Weighted clusters for the spin-1/2 XXZ model on the triangle-decorated CdSO₄ net, J = (1, 1, 1, 1), Δ = 0.5

Spins 1/2 sit on the infinite CdSO₄ net with an extra site joined to both ends of every bond. Its 3D cell has six sites (A1, A2, B1, B2, C1, C2), and A1(1,0,0) is A1 shifted by (1,0,0) cells. Each cell's twelve bonds form four symmetry classes:
class 1, J₁ = 1: A1–A1(1,0,0), A2–A2(0,1,0) (original bonds, making chains)
class 2, J₂ = 1: A1–B1, A1–B1(−1,0,0), A2–B2, A2–B2(0,1,0) (making chains)
class 3, J₃ = 1: A1–A2, A1–A2(0,0,−1) (original bonds, making chains)
class 4, J₄ = 1: A1–C1, A1–C2, A2–C1, A2–C2(0,0,1) (making chains)
H = Σ J (SˣᵢSˣⱼ + SʸᵢSʸⱼ + Δ SᶻᵢSᶻⱼ) counts each bond once, with Δ = 0.5 and ħ = 1. Bound the ground-state energy per site, e.

Bounds are rounded outwards (lower ones down, upper ones up). Gaps and percentages come from the printed numbers.

Let t₁, t₂, t₃, t₄ be the means of ⟨SˣSˣ + SʸSʸ⟩ over each class and z₁, z₂, z₃, z₄ those of ⟨SᶻSᶻ⟩ over each class. Then e = (1/3)t₁ + (2/3)t₂ + (1/3)t₃ + (2/3)t₄ + (1/6)z₁ + (1/3)z₂ + (1/6)z₃ + (1/3)z₄. One bond splits by its total Sᶻ, with levels −0.625, 0.375, 0.125. Term by term, e ≥ −2 × 0.625 = −1.2500.

Any state bounds e from above. These repeat a unit along the given cell vectors, perhaps with commuting or disjoint gates on top, so that interval arithmetic can evaluate them on the infinite lattice.
optimized unit | repeated by | e ≤
twelve unentangled spins | (1,1,0) (1,−1,0) (0,0,1) | −0.25 + 10⁻⁶
twelve spins with 24 commuting gates exp(−iθSᶻSᶻ), one a bond, in local axes | (1,1,0) (1,−1,0) (0,0,1) | −0.3246
one 12-site cluster | (1,1,0) (1,0,−1) (1,−1,0) | −0.3176
one 12-site cluster joined by three 4-site gates | (1,1,0) (1,0,−1) (1,−1,0) | −0.3363

For Anderson's cluster bound, spread one cell's total couplings, 2 for t₁, 4 for t₂, 2 for t₃, 4 for t₄, 1 for z₁, 2 for z₂, 1 for z₃ and 2 for z₄, over the matching terms in a cluster, to make an operator W. Averaged over its symmetry copies, ⟨W⟩ = 6e in the ground state, so e ≥ λ/6 for its lowest eigenvalue λ. The weights can be tuned, and other terms added with weights that cancel over equivalent places, since neither changes that average. These are five of 34 clusters tried with tuned weights, each the best trade-off of bound and simplicity in its size range, except IV, picked as a weaker contrast:
I, A1 with six of its eight neighbours: A1, B1(−1,0,0), A1(−1,0,0), C1, C2, A2, A2(0,0,−1)
II, A1 with its eight neighbours: A1, B1, B1(−1,0,0), A1(1,0,0), A1(−1,0,0), C1, C2, A2, A2(0,0,−1)
III, B1 with its two neighbours and nine further sites: B1, A1, A1(1,0,0), B1(−1,0,0), A1(−1,0,0), B1(1,0,0), C1, C2, A2, A2(0,0,−1), C1(1,0,0), C2(1,0,0)
IV, a class-3 bond with ten of its 13 neighbours: A1, A2, C2, C2(0,0,1), B1, B2, B1(−1,0,0), B2(0,1,0), A1(1,0,0), A1(−1,0,0), A2(0,1,0), A2(0,−1,0)
V, B1 with its two neighbours and eleven further sites: B1, A1, A1(1,0,0), B1(−1,0,0), A1(−1,0,0), B1(1,0,0), C1, C2, A2, A2(0,0,−1), C1(1,0,0), C2(1,0,0), A2(1,0,0), A2(1,0,−1)

The table has certified lower bounds on e, with the number of free weights in brackets. The gap is from a row's best bound to the best trial state's energy, relative to that energy's magnitude, 0.3363.
cluster | sites | bonds by class | equal weights | tuned weights | added pair terms | added four-site terms | gap | seconds
I | 7 | 1+2+2+4 | −0.4167 | −0.3913 (4) | none free | none free | 16% | 0.3
II | 9 | 2+4+2+4 | −0.4167 | −0.3575 (4) | none free | none free | 6.3% | 0.7
III | 12 | 2+5+2+6 | −0.4554 | −0.3571 (14) | −0.3553 (38) | not run | 5.6% | 7
IV | 12 | 4+8+1+2 | −0.6604 | −0.5452 (2) | none free | not run | 62% | 1
V | 14 | 2+5+4+8 | −0.4622 | −0.3558 (18) | −0.3541 (58) | not run | 5.3% | 39
On V, tuned weights close 85% of the gap from −0.4622 and added pair terms 1.4%. The 9 sites of II beat the 12 of IV by 0.1877.

Number the sites of II from 1 to 9. Each row's terms share its weight evenly.
for | terms | equal weight | mean in a ground state of that W | tuned weight
t₁ | 1–4, 1–5 | 2 | −0.067 | 2
t₂ | 1–2, 1–3 | 2 | −0.067 | 2.647
t₂ | 2–4, 3–5 | 2 | −0.367 | 1.353
t₃ | 1–8, 1–9 | 2 | −0.067 | 2
t₄ | 1–6, 1–7 | 2 | −0.067 | 2.647
t₄ | 6–8, 7–9 | 2 | −0.367 | 1.353
z₁ | 1–4, 1–5 | 1 | −0.033 | 1
z₂ | 1–2, 1–3 | 1 | −0.033 | 1.846
z₂ | 2–4, 3–5 | 1 | −0.183 | 0.154
z₃ | 1–8, 1–9 | 1 | −0.033 | 1
z₄ | 1–6, 1–7 | 1 | −0.033 | 1.846
z₄ | 6–8, 7–9 | 1 | −0.183 | 0.154
Equal weights let t₄ be −0.367 on 6–8 but −0.067 on the equivalent 1–6. Tuning gives these two terms the weights 0.68 and 1.3, and both means become −0.217 in a mixture of the tuned W's lowest states. For total Sᶻ = 1/2, 3/2, 5/2, 7/2, 9/2, W's lowest levels are −2.1447, −2.1448, −2.1416, −2.1282, 1.5000. With these rounded weights, interval Cholesky factorization proves W ≥ −2.1448, so e ≥ −0.3575.

The best lower bound is the table's entry for V with added pair terms, whose certificate isn't printed. So −0.3541 ≤ e ≤ −0.3363, which is 0.0863 to 0.1041 below the unentangled state's −0.25.
uncertified mean | optimum of cluster V | best trial state | difference × coefficient in e
t₁ | −0.0144 | 0.0638 | 0.0261
t₂ | −0.2131 | −0.2402 | −0.0181
t₃ | −0.0076 | 0.0642 | 0.0239
t₄ | −0.2152 | −0.2417 | −0.0177
z₁ | −0.0168 | 0.0188 | 0.0059
z₂ | −0.0849 | −0.0955 | −0.0035
z₃ | −0.0022 | 0.0163 | 0.0031
z₄ | −0.0891 | −0.0952 | −0.0020
The last column adds up to 0.0177, which differs from cluster V's gap of 0.0178 owing to rounding.

Retuning cluster III, without added terms, at other values of Δ gives these bounds, beside some of its uncertified means:
Δ | e ≥ | z₁ | z₂ | z₃ | z₄
−0.1 | −0.2899 | 0.01 | −0.09 | 0.02 | −0.08
0.1 | −0.3112 | 0.01 | −0.09 | 0.01 | −0.09
0.3 | −0.3336 | 0.001 | −0.09 | 0.005 | −0.09
0.7 | −0.3820 | −0.01 | −0.09 | −0.01 | −0.09
0.9 | −0.4085 | −0.01 | −0.10 | −0.01 | −0.10
1.3 | −0.4666 | −0.005 | −0.11 | −0.01 | −0.11
Used as a trial state at another Δ, the original ground state has energy e + ((1/3)z₁ + (2/3)z₂ + (1/3)z₃ + (2/3)z₄)(Δ − 0.5), which can't be below that row's bound. Since e ≤ −0.3363, Δ = 1.3 gives (1/3)z₁ + (2/3)z₂ + (1/3)z₃ + (2/3)z₄ ≥ (−0.4666 + 0.3363)/0.8 ≥ −0.163 and Δ = −0.1 gives (1/3)z₁ + (2/3)z₂ + (1/3)z₃ + (2/3)z₄ ≤ (−0.2899 + 0.3363)/(−0.6) ≤ −0.077.